Boundary terms in a cluster bound for the attractive Hubbard model on a chain with triangles and five sites per cell at n = 1

Spin-½ electrons move on an infinite one-dimensional lattice with sites A, B, C, D and E in each cell. Each cell's bonds, with the far end's cell offset in brackets, are of four types:
  α: A–C, C–A(1)
  β: B–E, D–E
  γ: C–E
  δ: C–C(1)
Coordination numbers are 2 for A, 1 for B and D, 5 for C, and 3 for E.

  H = −Σ_bonds t T_ij + Σ_sites U d_i,

with T_ij = Σ_σ (c†_iσ c_jσ + h.c.), n_i = n_i↑ + n_i↓ and d_i = n_i↑ n_i↓. Here t = 1 and U = −6. There is n = 1 electron per site, and e is the ground-state energy per site.

Take the cluster B0 C0 D0 E0 A1 C1, with sites numbered 1 to 6 in that order. Sites are named by position, so B1 is site B of cell 1. Which equalities between the means of equivalent operators raise its lower bound on e most, starting from equal weights?

Bounds are rounded outwards (lower ones down, upper ones up). Gaps and percentages come from the printed numbers.

Averaging a ground state over the lattice's symmetries keeps its energy and gives equivalent terms equal means. The equivalent sites are B ~ D. So if a cluster operator h has the same total coefficient, for each type of term, as one cell of H − μ Σ n_i, then 5e − 5μ = ⟨h⟩, which is at least the lowest level λ of h over all sectors of particle number and Sᶻ. Each bound has its own best μ, and a cluster's means refer to a mixture of the lowest states of h with the right density. The cluster has the bonds α 25 56, β 14 34, γ 24, δ 26. Equal weights give
  h = −(T_14 + T_24 + T_25 + T_26 + T_34 + T_56) − 6(d_1 + d_3 + d_4 + d_5) − 3(d_2 + d_6) − μ[(n_1 + n_3 + n_4 + n_5) + 0.5(n_2 + n_6)],
and e ≥ −3.63227 at μ ≈ −2.98. The largest sector has 400 states. Some of the means that should agree are (uncertified)
  T_25 0.994, T_56 1.019;
  n_2 0.763, n_6 0.720.

Upper bounds come from trial states. Uncorrelated sites, filled at random so as to minimize just the on-site terms, have energy −3. A BCS state (on-site pair amplitudes up to 0.47) gives e ≤ −3.37889. Matrix-product states of bond dimension 16, 40 and 100 give e ≤ −3.43995, −3.45253 and −3.45491. A gap is the distance from a lower bound to −3.45491, relative to the energy −3 + 3.45491 = 0.45491 gained over the uncorrelated sites.

If operators F and G are equivalent in the lattice, a multiple of F − G may be added to h, and the best one forces ⟨F⟩ = ⟨G⟩. Below, operators are averaged over the permutations generated by (1 3). We write P_ij = c†_i↑ c†_i↓ c_j↓ c_j↑ + h.c., X_ij = Σ_σ (c†_iσ c_jσ + h.c.) n_i,−σ, Y_ij = Σ_σ (c†_iσ c_jσ + h.c.)(n_i,−σ − n_j,−σ)² and R_kij = c†_k↑ c†_k↓ (c_i↓ c_j↑ + c_j↓ c_i↑) + h.c. For the five types of operator whose means disagree most, among simple ones on up to three orbitals, imposing just the most violated relation gives
  n_2 T_56 − n_6 T_25, with mean 0.068: e ≥ −3.63071;
  n_2 n_5 − n_5 n_6, with mean 0.046: e ≥ −3.63098;
  n_2 − n_6, with mean 0.043: e ≥ −3.63219;
  Y_56 − Y_25, with mean 0.030: e ≥ −3.63222;
  P_56 − P_25, with mean 0.028: e ≥ −3.63209.
Each step below makes such trials and keeps the best, reoptimizing all coefficients. An arrow is a translation, and ~ another symmetry.
step | F | G | their sites | ⟨F⟩, ⟨G⟩ before | both after | lower bound | its rise as a share of the starting gap
1 | n_2 T_56 | n_6 T_25 | C0 A1 C1 ~ C1 C0 A1 | 0.306, 0.238 | 0.271 | −3.63071 | 0.9%
2 | X_56 | X_52 | A1 C1 ~ A1 C0 | 0.366, 0.335 | 0.349 | −3.63033 | 0.2%
3 | n_2 n_5 | n_5 n_6 | C0 A1 ~ A1 C1 | 0.121, 0.109 | 0.117 | −3.63017 | 0.1%
4 | d_6 T_25 | d_2 T_56 | C1 C0 A1 ~ C0 A1 C1 | 0.022, 0.012 | 0.011 | −3.62773 | 1.4%
5 | R_256 | R_625 | C0 A1 C1 ~ C1 C0 A1 | 0.405, 0.392 | 0.398 | −3.62768 | 0.03%
6 | Y_56 | Y_25 | A1 C1 ~ C0 A1 | 0.757, 0.736 | 0.749 | −3.62695 | 0.4%
7 | n_2 | n_6 | C0 → C1 | 0.761, 0.745 | 0.754 | −3.62626 | 0.4%
8 | d_6 | d_2 | C1 → C0 | 0.248, 0.244 | 0.243 | −3.62526 | 0.6%
9 | P_56 | P_25 | A1 C1 ~ C0 A1 | 0.395, 0.389 | 0.391 | −3.62489 | 0.2%

At step 4 the largest mismatch, 0.014 between n_2 and n_6, would have gained 0.00001, against 0.00244 for the one kept. Steps 1, 2, 3, 4, 5, 6 and 9 bring in operators that h did not contain. Rounded to three decimals, the final certificate, at μ = −2.988, adds to h
  0.359(n_2 T_56 − n_6 T_25) − 0.604(X_56 − X_52) − 0.346(n_2 n_5 − n_5 n_6) + 0.78(d_6 T_25 − d_2 T_56) + 0.012(R_256 − R_625) + 0.645(Y_56 − Y_25) + 1.5(n_2 − n_6) + 1.954(d_6 − d_2) + 0.575(P_56 − P_25).
With 0, 1, 2, … electrons the lowest levels are about 0.00, −0.77, −2.23, −2.28, −3.184, −3.180, −3.184, −3.186, −2.99, −2.41, −1.87, −0.76, −0.12. The proved minimum gives e ≥ [−3.18570 − 2.988 × 5]/5 = −3.62514. A separate certificate, not shown, has less rounded coefficients, and its own minimum over all particle numbers gives −3.62489.

Optimizing the weights of H's terms imposes 3 relations and gives −3.62595. Whole families, with S_i the spin at i and S_ij = ½ c†_i σ c_j + h.c. (σ being the Pauli matrices), add to that:
family | more relations | lower bound | share of that gap closed
+ d_k S_i·S_j | 1 | −3.62530 | 0.4%
+ S_k·S_ij | 1 | −3.62530 | 0.4%
+ X_ij | 3 | −3.62532 | 0.4%
+ n_i d_j | 3 | −3.62542 | 0.3%
+ d_k T_ij | 1 | −3.62543 | 0.3%
+ d_i d_j | 1 | −3.62544 | 0.3%
+ S_i·S_j | 1 | −3.62556 | 0.2%
+ n_k T_ij | 1 | −3.62556 | 0.2%
+ R_kij | 1 | −3.62559 | 0.2%
+ Y_ij | 1 | −3.62560 | 0.2%
+ n_i n_j | 1 | −3.62562 | 0.2%
+ n_k S_i·S_j | 1 | −3.62567 | 0.2%
+ the families on up to two orbitals together | 11 | −3.62469 | 0.7%
+ the families on up to three orbitals together | 17 | −3.62463 | 0.8%
The first eight families' largest mismatches at the optimized weights are d_2 S_5·S_6 −0.0001 against d_6 S_2·S_5 −0.001; S_2·S_56 −0.174 against S_6·S_25 −0.181; X_26 0.550 against X_62 0.544; n_5 d_6 0.018 against n_5 d_2 0.005; d_6 T_25 0.024 against d_2 T_56 0.009; d_5 d_6 0.008 against d_2 d_5 0.001; S_2·S_5 −0.065 against S_5·S_6 −0.070; n_6 T_25 0.293 against n_2 T_56 0.262.
The family P_ij, with one relation, gains next to nothing alone and has no row. The last row took 0.4 s from a warm start, and the nine chosen relations reach 97% of its gain over their starting point.

The gap 0.16972 of the best bound splits among the terms of H by the difference of their uncertified means:
term | coefficient per site | mean in the bound | in the best trial state | part of the gap
d_i on A | −1.2 | 0.1653 | 0.4558 | −0.3486
d_i on B and D | −2.4 | 0.6837 | 0.5070 | 0.4241
d_i on C | −1.2 | 0.2436 | 0.2894 | −0.0550
d_i on E | −1.2 | 0.3590 | 0.4336 | −0.0895
T_ij on α bonds | −0.4 | 1.0032 | 0.7461 | 0.1028
T_ij on β bonds | −0.4 | 0.8173 | 0.8051 | 0.0049
T_ij on γ bonds | −0.2 | 0.3984 | 0.4668 | −0.0137
T_ij on δ bonds | −0.2 | 1.2726 | 0.5490 | 0.1447

Result: −3.62463 ≤ e ≤ −3.45491, a gap of 37%. The lower bound comes from adding the families on up to three orbitals together, by a separate certificate that is not shown. The best mean-field energy found, −3.37889, is too high by 0.07602 to 0.24574.